Exactly solvable pieces for the spin-3/2 Heisenberg model on a four-coordinated tetragonal net, J = (1, 1/2, 1/3)

Spins 3/2 sit on an infinite four-coordinated tetragonal net. Its 3D cell has eight sites (A1 to A8), and A5(−1,0,−1) is A5 shifted by (−1,0,−1) cells. Each cell's 16 bonds form three symmetry classes:
class 1, J₁ = 1: A1–A3, A1–A6, A2–A4, A2–A5, A3–A7, A4–A8, A5–A8, A6–A7 (making squares)
class 2, J₂ = 1/2: A1–A2, A3–A5(−1,0,−1), A4–A6(1,0,1), A7–A8 (making dimers)
class 3, J₃ = 1/3: A1–A4(0,1,0), A2–A3(1,0,0), A5–A7(1,1,1), A6–A8(0,0,−1) (making dimers)
H = Σ J Sᵢ·Sⱼ counts each bond once, with ħ = 1. Bound the ground-state energy per site, e.

Decimal bounds are rounded outwards (lower ones down, upper ones up). Gaps and percentages come from the printed numbers.

Let cₖ be the mean of ⟨S·S⟩ over class k. The classes have 1, 1/2 and 1/2 bonds per site, so e = c₁ + (1/4)c₂ + (1/6)c₃. An operator inequality on a small piece, averaged over its symmetry copies, constrains c₁, c₂ and c₃ in any state. Minimizing e under such constraints gives a lower bound. A piece's sites are numbered as listed, and a sum of spins shares its letter with its quantum number.

Single bonds allow −15/4 ≤ c₁, c₂, c₃ ≤ 9/4, so e ≥ −85/16, with the optimum c = (−15/4, −15/4, −15/4).

Stars.
(a) On the two-arm star {A1, A3, A6}, K = S₂+S₃ and T = S₁+K give S₁·K = (1/2)T(T+1) − (1/2)K(K+1) − 15/8, with minimum −6 at (K, T) = (3, 3/2) (next −9/2 at (2, 1/2), then −7/2 at (3, 5/2)). Its two bonds of class 1 give 2c₁ ≥ −6, which the last optimum's −15/2 violates.
(b) On the three-arm star {A1, A2, A3, A6}, K = S₂+S₃+S₄ and T = S₁+K give S₁·K = (1/2)T(T+1) − (1/2)K(K+1) − 15/8, with minimum −33/4 at (K, T) = (9/2, 3) (next −27/4 at (7/2, 2), then −21/4 at (5/2, 1)). Its bonds 1–3, 1–4 (class 1) and 1–2 (class 2) give 2c₁ + c₂ ≥ −33/4, which the last optimum's −45/4 violates.
(c) The three-arm star {A1, A3, A6, A4(0,1,0)} has the levels of (b). Its bonds 1–2, 1–3 (class 1) and 1–4 (class 3) give 2c₁ + c₃ ≥ −33/4, which the last optimum's −45/4 violates.
By (a), (b) and (c), e = (1/12)(2c₁) + (1/4)(2c₁ + c₂) + (1/6)(2c₁ + c₃) ≥ −1/2 − 33/16 − 11/8 = −63/16, now at c = (−3, −9/4, −9/4).

Complete multipartite pieces.
(d) On the square {A1, A7, A3, A6} (opposite corners first), K = S₁+S₂, L = S₃+S₄ and T = K+L give K·L = (1/2)T(T+1) − (1/2)L(L+1) − (1/2)K(K+1), with minimum −12 at (K, L, T) = (3, 3, 0) (next −11 at (3, 3, 1)). Its four bonds of class 1 give 4c₁ ≥ −12, which the last optimum's −12 just meets.
They gain nothing, as c = (−3, −9/4, −9/4) still satisfies the one inequality kept for these pieces.

Trial states give upper bounds.
Put A2, A3, A6 and A8 down and A1, A4, A5 and A7 up, reversing with each step along the first, second or third axis. Then 8 of 8, 4 of 4 and 4 of 4 bonds are antiparallel, so c = (−9/4, −9/4, −9/4) and e ≤ −51/16 = −3.1875.
On each antiparallel bond of class 1 or 2, with i up and j down, now apply exp(−2iθ SˣᵢSʸⱼ), and write s = sin θ, u = cos θ. These gates commute, and a partner of spin S shortens a site's mean spin by u^(2S). Summing 2S over a site's partners gives m = 9. With g = uᵐ⁻¹, a gated bond's ⟨S·S⟩ is multiplied by gᵢgⱼ + s(gᵢ + gⱼ), and any other's by u^(2S) for each partner that its ends don't share:
  c₁ = −(9/4)u¹⁶ − (9/2)su⁸
  c₂ = −(9/4)u¹⁶ − (9/2)su⁸
  c₃ = −(9/4)u¹⁸
At s = 0.1, c ≈ (−2.50844, −2.50844, −2.05541) and e ≤ −3.4781.
Or isolate the squares {A1, A7, A3, A6} and {A2, A8, A4, A5}, repeated in every cell. Rotation-averaged ground states make all other bonds vanish. On {A1, A7, A3, A6}, the levels are those of (d). So e ≤ (−2 × 12)/8 = −3.

Each row keeps the pieces above it, except in the last column. Gaps run from the exact fractions above to the −3.4781 of the gated state, relative to its magnitude.
pieces added | inequalities kept for these pieces (the strongest for each left side) | e ≥ | gap | e ≥ from these and single bonds
single bonds | 6 | −5.3125 | 53% | −5.3125
stars | 8 | −3.9375 | 13% | −3.9375
complete multipartite pieces | 1 | −3.9375 | 13% | −4.5625
The last column also rests on:
  for complete multipartite pieces, e = (1/4)c₂ + (1/6)c₃ + (1/4)(4c₁) ≥ −15/16 − 5/8 − 3 = −73/16
Of the inequalities kept in all rows together, five aren't printed above, as no bound in the table needs them.

So −3.9375 ≤ e ≤ −3.4781. The gated state leaves slack 0.9831 in (a), 0.7247 in (b) and 1.1777 in (c). Multiplied by 1/12, 1/4 and 1/6, that is 18%, 39% and 43% of the gap of 0.4594. With e ≤ −3.4781, the inequalities above force −3.000 ≤ c₁ ≤ −1.915; c₂ ≤ −0.412; c₃ ≤ 0.507.

Varying J₃ alone also uses:
  2c₁ + c₂ + c₃ ≥ −21/2, from equal weights on the four-arm star {A1, A2, A3, A6, A4(0,1,0)}
The bound is then a broken line:
J₃ | optimal c | e ≥
0 to 1 | (−3, −9/4, −9/4) | −57/16 − (9/8)J₃
1 to 2 | (−9/4, −9/4, −15/4) | −45/16 − (15/8)J₃